A particle in a convex quadrilateral

The vertices are A(0, 0), B(6, 3), C(5, 4) and D(1, 3). Bound the lowest eigenvalue λ of the continuum −∇² with hard walls.

Bounds are rounded outwards (lower ones down, upper ones up), and mean energies are rounded up. Gaps and errors come from the printed bounds.

Each side has a linear function d that vanishes on it, and a point's distance from it is d/|∇d|.

side | function | length | value at (5/2, 5/2) | length/distance
AB | d₁ = 2y − x | 3√5 | 5/2 | 6
BC | d₂ = 9 − x − y | √2 | 4 | 1/2
CD | d₃ = x + 11 − 4y | √17 | 7/2 | 34/7
DA | d₄ = 3x − y | √10 | 5 | 2

The area is S = 10, the perimeter P = 15.408, and the last column adds up to Q = 13.357. As 11d₁ + 5d₃ + 2d₄ = 55, the inradius is R ≤ 55/(11√5 + 5√17 + 2√10) ≤ 1.068. With j = 2.4048255… the first zero of J₀, the classical inequalities for convex regions give:

name | inequality | bound
Hersch | λ ≥ (π/2R)² | 2.163
Makai | λ ≥ (πP/4S)² | 1.464
Faber–Krahn | λ ≥ πj²/S | 1.816
Pólya–Szegő | λ ≤ j²Q/2S | 3.863
Pólya | λ ≤ (πP/2S)² | 5.858

Next, |∇ψ|² = (1/10)(∂xψ − 3∂yψ)² + (1/10)(3∂xψ + ∂yψ)². The longest chords in these directions are (5/7)×(1, −3) (between D and (12/7, 6/7)) and (15/8)×(3, 1) (between B and (3/8, 9/8)). On a chord t×v, the squared derivative along v costs at least π²/t², so λ ≥ π²(49/250 + 32/1125) ≥ 2.215.

Barta's bound is the infimum of −∇²φ/φ for a positive φ. With φ = d₁ d₂^0.4 d₃^0.8 d₄^0.4 that ratio is

0.48/d₂² + 2.72/d₃² + 2.4/d₄² + 0.8/(d₁d₂) + 14.4/(d₁d₃) + 4/(d₁d₄) − 1.92/(d₂d₃) + 0.64/(d₂d₄) − 4.48/(d₃d₄).

Exact Bernstein coefficients on 17 triangles show it to be at least 1.92. At (2, 2.2), where d = (2.4, 4.8, 4.2, 3.8), it is 1.937. This bound is below Hersch's.

Crouzeix–Raviart elements prove λ₂ ≥ 4.59, so Temple's bound is mean − variance/(4.59 − mean). The trial states are d₁d₂d₃d₄ times a polynomial. The mean energy and variance below belong to the polynomial that is best for Temple, and Rayleigh's upper bound has its own.

degree | terms | mean | variance | Temple | Rayleigh | gap/Rayleigh | time
0 | 1 | 3.725 | 10.9 | no bound | 3.725 | – | 5 ms
1 | 3 | 3.233 | 1.23 | 2.326 | 3.223 | 28% | 6 ms
2 | 6 | 3.193 | 0.562 | 2.790 | 3.136 | 11% | 7 ms
4 | 15 | 3.1951 | 0.302 | 2.978 | 3.109 | 4.2% | 10 ms
6 | 28 | 3.2505 | 0.2834 | 3.038 | 3.107 | 2.2% | 20 ms
8 | 45 | 3.220 | 0.224 | 3.056 | 3.10574 | 1.6% | 30 ms

Lehmann–Goerisch with 496 quintic finite-element functions gives 3.105536 ≤ λ ≤ 3.105539. Measured from the latter, Temple's error at degree 8 is about 250 times Rayleigh's. At D, with 122.5°, ψ grows as r^1.47, but these polynomials as r².